An exciton in a spherical nanocrystal

An electron (1) and a hole (2) have the mass ratio m₂/m₁ = 1. In excitonic units, without image forces, H = −0.25∇₁² − 0.25∇₂² − 1/r₁₂, in the continuum ball r < 0.25, with ψ = 0 at its wall. Enclose E, the lowest L = 0 level.

Bounds are rounded outwards (lower ones, floors and orbital energies down, and upper ones and Ritz values up). Gaps and differences come from the printed numbers.

With T₁ and T₂ the kinetic terms, 0.05T₁ + 0.05T₂ − 1/r₁₂ is hydrogen-like with 1/μ = 0.05, so it's at least −μ/2 ≥ −10.0. The rest, with 0.95T₁ and 0.95T₂, has independent particles. Their orbitals, bounded by local energies and named as in hydrogen, put floors under the first levels. The last column is an estimate from above, from the largest basis below.
level | orbitals | their energies | floor | Ritz value
1 | 1s 1s | 37.5, 37.5 | 65.0 | 71.7
2 | 2p 2p | 76.7, 76.7 | 143.4 | 153.9
3 | 1s 2s | 37.5, 150.0 | 177.5 | 189.1
4 | 2s 1s | 150.0, 37.5 | 177.5 | 191.4
5 | 3d 3d | 126.2, 126.2 | 242.4 | 258.3
Given a floor ρ under level 2, Temple's inequality is E ≥ ⟨H⟩ − variance/(ρ − ⟨H⟩) for ⟨H⟩ < ρ. Lehmann's method optimizes it, and can use any later floor that exceeds the previous level's Ritz value, as at levels 2, 3 and 5.

Let x₁, x₂ and x₁₂ be the distances in units of the radius. Trial functions are (1 − x₁)(1 − x₂) times a polynomial Q in them.
Q = 1 has, in the unit ball, ⟨−½∇₁²⟩ = 5, ⟨−½∇₂²⟩ = 5 and ⟨1/x₁₂⟩ = 25/14. In H these count 8, 8 and −4 times. So ⟨H⟩ ≈ 40.00 + 40.00 − 7.14, and E ≤ 72.9. With variance 667.9, Temple subtracts 667.9/70.54: E ≥ 63.3, which is weaker than level 1's floor.
Q = 4 − x₁₂ has ⟨−½∇₁²⟩ = 2937/584, ⟨−½∇₂²⟩ = 2937/584 and ⟨1/x₁₂⟩ = 29485/15184. So ⟨H⟩ ≈ 40.23 + 40.23 − 7.77, and E ≤ 72.7. With variance 507.8, Temple subtracts 507.8/70.71: E ≥ 65.5.
Q = 19 + 25x₁ + 25x₂ − 7x₁₂ − 23x₁² − 2x₁x₂ − 23x₂² + 2x₁₂² has ⟨−½∇₁²⟩ ≈ 4.94478, ⟨−½∇₂²⟩ ≈ 4.94478 and ⟨1/x₁₂⟩ ≈ 1.86110. So ⟨H⟩ ≈ 39.56 + 39.56 − 7.44, and E ≤ 71.7. With variance 4.810, Temple subtracts 4.810/71.72: E ≥ 71.6.

All Q up to a given degree, with gaps relative to ⟨1/r₁₂⟩ ≈ 7.44:
degree | functions | level whose floor is used | Lehmann lower | Ritz upper | relative gap | seconds, given the integrals
0 | 1 | 2 | 63.3 | 72.9 | 1.3 | 0.007
1 | 4 | 2 | 67.4 | 72.53 | 0.69 | 0.01
2 | 10 | 2 | 71.629 | 71.6719 | 0.0058 | 0.02
3 | 20 | 5 | 71.6600 | 71.6701 | 0.0014 | 0.02
4 | 35 | 5 | 71.668036 | 71.6681238 | 1.2e-5 | 0.02
5 | 56 | 5 | 71.668093 | 71.6681166 | 3.2e-6 | 0.02
7 | 120 | 5 | 71.6681131 | 71.66811446 | 1.8e-7 | 0.03
9 | 220 | 5 | 71.66811418 | 71.66811441 | 3.1e-8 | 0.07
The first of these printed bounds to beat the floor 65.0 is at degree 1.

At degree 5, keeping only some powers of x₁₂, with the best Ritz value standing for E:
powers | functions | Lehmann | Ritz | E − Lehmann | Ritz − E
0 only | 21 | 71.45 | 71.78 | 0.22 | 0.11
0, 2, 4 | 34 | 71.599 | 71.681 | 0.069 | 0.013
0, 1 | 36 | 71.660 | 71.6712 | 0.0081 | 0.0031

The best function's kinetic energies are 39.55 and 39.55 (uncertified). First-order theory gives π²/0.125 − 1.78607/0.25 ≈ 71.813, which misses a correlation energy of 0.14. As the radius varies:
radius | lower | upper
0.15 | 207.275 | 207.276
0.2 | 114.296 | 114.297
0.25 | 71.668 | 71.669
0.3 | 48.732 | 48.733